Entropy of a five-state model with exclusions on the square lattice

Each site of the infinite square lattice is in one of the states a, b, c, d, e. Nearest neighbours may not form the pairs ad, ae, bc, bd, be, cc or ee, in either order. All allowed configurations have weight 1. Bound κ = lim Z^(1/N), where Z sums these weights on a rectangle of N sites with free boundaries. The entropy per site is ln κ.

Bounds are rounded outwards (lower ones down, upper ones up), and the gaps between them come from the printed numbers.

Let λₙ and μₙ be the growth factors of Z per row on an open strip and on a cylinder, with rows of n sites. Building Z column by column instead uses a matrix S that is symmetric, because the weights are mirror symmetric. Rayleigh's principle for S, with half of a strip as trial vector, gives κ^(n−m) ≥ λₙ/λₘ for odd m < n, and tr Sⁿ gives κⁿ ≤ μₙ for even n (Calkin–Wilf).

Each growth factor is the top eigenvalue of a transfer matrix T. Rows equivalent under spatial symmetry form one class. Entry (i, j) sums the weights of all rows of class j that can follow one of class i. Rows that are forbidden, or that nothing can follow, are left out.

Strip of 1, on a, b, c, d, e: T = [1 1 1 0 0; 1 1 0 0 0; 1 0 0 1 1; 0 0 1 1 1; 0 0 1 1 0] maps (29, 17, 32, 33, 24) to (78, 46, 86, 89, 65), so 86/32 ≤ λ₁ ≤ 65/24. Numerically, λ₁ ≈ 2.6952.
Strip of 2, on aa, ab, ac, bb, cd, ce, dd, de: T = [1 2 2 1 0 0 0 0; 1 2 1 1 0 0 0 0; 1 1 1 0 1 1 0 0; 1 2 0 1 0 0 0 0; 0 0 1 0 1 1 1 2; 0 0 1 0 1 1 1 1; 0 0 0 0 2 2 1 2; 0 0 0 0 2 1 1 1] maps (23, 18, 27, 13, 44, 37, 54, 40) to (126, 99, 149, 72, 242, 202, 296, 219), so 202/37 ≤ λ₂ ≤ 72/13. Numerically, λ₂ ≈ 5.4857. Closing it changes nothing, so μ₂ = λ₂.
Cylinder of 3, on aaa, aab, aac, abb, bbb, cdd, cde, ddd, dde: T = [1 3 3 3 1 0 0 0 0; 1 3 2 3 1 0 0 0 0; 1 2 2 1 0 0 0 0 0; 1 3 1 3 1 0 0 0 0; 1 3 0 3 1 0 0 0 0; 0 0 0 0 0 2 4 1 3; 0 0 0 0 0 2 3 1 2; 0 0 0 0 0 3 6 1 3; 0 0 0 0 0 3 4 1 2] has the characteristic factor x³ − 9x² − 5x + 1, so μ₃ ≈ 9.5145.

Each eigenvalue lies between a Rayleigh quotient and the largest ratio (Tv)ᵢ/vᵢ of a positive vector (Collatz–Wielandt), and what follows uses those enclosures unrounded, or the exact values. The table takes the best m, and gives the least gap so far in ln κ over the entropy, Δ ≈ 0.774 per site. The time at n = 5 includes finding μ₅.
n | m | κ ≥ | κ ≤ | gap/Δ | time
2 | 1 | 2.0353 | 2.3422 | 18% | <0.01 s
3 | 1 | 2.0823 | – | 15% | <0.01 s
4 | 3 | 2.1599 | 2.1852 | 1.5% | 0.02 s
5 | 3 | 2.1630 | – | 1.3% | 0.08 s
6 | 5 | 2.1674 | 2.1716 | 0.25% | 0.6 s
7 | 5 | 2.1676 | – | 0.24% | 0.6 s
8 | 7 | 2.1678 | 2.1689 | 0.066% | 17 s

Parity matters here: μ₃^(1/3) = 2.119 is below κ. The trial vector may also weight the states a, b, c, d, e along each side of the strip: (1, 0, 2, 2, 2) lifts √(λ₅/λ₃) from 2.1630 to 2.1677.

Altogether 0.77371 ≤ ln κ ≤ 0.77423.